Is there a gap in a dipole-conserving chain of thin-torus type?

Each site of an infinite chain has the states |0⟩, |1⟩, |2⟩, and H = Σhᵢ, where hᵢ acts on 3 consecutive sites as P₁ + P₂, with orthogonal projectors on
P₁: 3|020⟩ − 2|101⟩
P₂: the span of |011⟩, |012⟩, |021⟩, |022⟩, |110⟩, |111⟩, |112⟩, |120⟩, |121⟩, |122⟩, |210⟩, |211⟩, |212⟩, |220⟩, |221⟩, |222⟩
Bound Δ, the infimum of the positive spectrum over all finite defects and domain walls between zero-energy states.

All bounds are rounded outwards (lower ones down, upper ones up). The percentage width comes from the printed bounds.

The moves conserve the count N(1) + 2N(2). Up to period 3, the repeating patterns on which no term acts are 0 and 001.

Upper bounds. H maps a finite defect in such patterns only to other shapes and positions of it, and any positive level among these is at least Δ. A search of thousands of defects for low levels gave these examples:
- …000 2 000… and …000 101 000… form a closed class, which stays in place. On it 13H = [[9,−6], [−6,4]]. Here there is 1 zero mode, and the next level is 1.
- …000 102 000… and …000 1101 000… form a closed class, which stays in place. On it 13H = [[9,−6], [−6,30]]. Here the lowest level is (39 − 3√65)/26 ≤ 0.5698.
- …000 2002 000…, …000 10102 000…, …000 20101 000… and …000 101101 000… form a closed class, which stays in place. On it 13H = [[18,−6,−6,0], [−6,13,0,−6], [−6,0,13,−6], [0,−6,−6,34]]. Here the lowest level is at most 0.3836, a root of 169x³ − 845x² + 1144x − 324.

On 4 sites, h₁+h₂ splits the strings on which it acts into connected classes:
0011 (and 19 more with this spectrum): 1
0020 0101 (and 1 more with this spectrum): [[9,−6], [−6,4]]/13, eigenvalues 0, 1
0110 (and 35 more with this spectrum): 2
0201 1011 (and 3 more with this spectrum): [[9,−6], [−6,17]]/13, characteristic polynomial 13x² − 26x + 9, eigenvalues (13 − 2√13)/13, (13 + 2√13)/13

On 5 sites, h₁+h₂+h₃ has these classes:
00011 (and 27 more with this spectrum): 1
00020 00101 (and 4 more with this spectrum): [[9,−6], [−6,4]]/13, eigenvalues 0, 1
00110 (and 71 more with this spectrum): 2
00201 01011 (and 3 more with this spectrum): [[9,−6], [−6,17]]/13, characteristic polynomial 13x² − 26x + 9, eigenvalues (13 − 2√13)/13, (13 + 2√13)/13
01020 01101 (and 5 more with this spectrum): [[9,−6], [−6,30]]/13, characteristic polynomial 13x² − 39x + 18, eigenvalues (39 − 3√65)/26, (39 + 3√65)/26
01110 (and 71 more with this spectrum): 3
02001 10020 10101: [[9,0,−6], [0,9,−6], [−6,−6,8]]/13, eigenvalues 0, 9/13, 17/13
02011 10111 (and 7 more with this spectrum): [[22,−6], [−6,30]]/13, characteristic polynomial 13x² − 52x + 48, eigenvalues (26 − 2√13)/13, (26 + 2√13)/13
02020 02101 10120: [[18,−6,−6], [−6,30,0], [−6,0,30]]/13, characteristic polynomial (13x − 30)(13x² − 48x + 36), eigenvalues (24 − 6√3)/13, 30/13, (24 + 6√3)/13

A short certificate, checked exactly, is M = 0.3{h₁,h₂} + 0.4{h₂,h₃} + 0.3{h₃,h₄} + 0.5{h₁,h₃} + 0.5{h₂,h₄} + {h₁,h₄} + ΣᵢΣ_P aᵢ(P) Pᵢ ≥ 0, where h = ΣP:
projector | a₁, a₂, a₃, a₄ | 1 − Σa
P₁ | 0.2, 0.25, 0.25, 0.21 | 0.09
P₂ | 0.12, 0.33, 0.33, 0.13 | 0.09
The anticommutators have total weight 1 at each distance up to 3, as in H², and farther terms commute and have products ≥ 0. So the translates of M add up to at most H² − 0.09H, and Δ ≥ 0.09. On the tightest classes of connected states on which a term acts, M is
000201 001011 (and 3 more with this spectrum): [[225,−330], [−330,509]]/1300, characteristic polynomial 67600x² − 38168x + 225, eigenvalues 0.00596, 0.559
001020 001101 (and 1 more with this spectrum): [[189,−606], [−606,2622]]/1300, eigenvalues 0.0357, 2.13
002001 010020 010101: eigenvalues 0, 0.0519, 0.503
002010 010110: [[225,−690], [−690,2198]]/1300, characteristic polynomial 33800x² − 62998x + 369, eigenvalues 0.00588, 1.86
010200 011010: [[45,−138], [−138,437]]/260, eigenvalues 0.00497, 1.85
010201 011011 (and 3 more with this spectrum): [[225,−870], [−870,6494]]/1300, eigenvalues 0.0819, 5.09
020010 100200 101010: [[468,360,−552], [360,585,−630], [−552,−630,788]]/3380, eigenvalues 0, 0.0480, 0.497
020011 100201 101011 (and 1 more with this spectrum): eigenvalues 0.0150, 0.418, 2.56
020020 020101 101020 101101: eigenvalues 0.00128, 0.205, 1.47, 3.59
020100 101100 (and 1 more with this spectrum): [[90,−300], [−300,1309]]/650, characteristic polynomial 42250x² − 90935x + 2781, eigenvalues 0.0310, 2.12
102000 110100 (and 3 more with this spectrum): [[225,−330], [−330,496]]/1300, characteristic polynomial 16900x² − 9373x + 27, eigenvalues 0.00290, 0.552
102001 110020 110101 (and 1 more with this spectrum): eigenvalues 0.0118, 0.411, 2.56
110000 (and 19 more with this spectrum): 3/25

Lower bounds. Let εₘ be the least nonzero level of m consecutive terms with open ends. Terms more than 2 apart commute, so their products are ≥ 0, and ‖h‖ ≤ 1. Squaring the block and adding its translates, as Knabe did, then gives Δ ≥ (mεₘ − 2²)/(m − 2), which no length below makes positive. More flexibly, a semidefinite program makes Σᵢⱼhᵢhⱼ/(m − |i − j|) − γΣhᵢ/m + Y⊗1 − 1⊗Y ≥ 0 on the block, where Y acts on the excited states of m − 1 terms, within each class of strings that they connect. Over all translates Y cancels and only distant products are missing, so H² ≥ γH and Δ ≥ γ.
m | largest matrix | εₘ ≥ | in the class of | unknowns in Y | γ | seconds
3 | 3 | 0.4452 | 00201 | 70 | 0.0584 | 0.7
4 | 4 | 0.3835 | 020020 | 240 | 0.274 | 3
5 | 5 | 0.3835 | 0020020 | 797 | 0.351 | 9

What mattered at m = 5. Each version of that inequality is limited by a worst block state (uncertified), whose products at distance 0, 1, … add up to about the best γ, in units of its energy. With Y = 0 it has 17, 25, 16, 25, 17% of its energy on successive terms (averaged over degenerate states), whereas Y forces equal shares.
version | % of its energy in the leading parts of h | products by distance | γ
Y = 0 | P₁: 68, P₂: 32 | 1.0000, −0.1961, −0.7891, 0.0541, ≈0 | 0.0689
no products beyond distance 2 | P₁: 72, P₂: 28 | 1.000, −0.200, −0.641 | 0.159
full | P₁: 71, P₂: 29 | 1.000, −0.189, −0.480, 0.020, ≈0 | 0.351

So 0.351 ≤ Δ ≤ 0.3836, a width of 8.5% of the upper bound.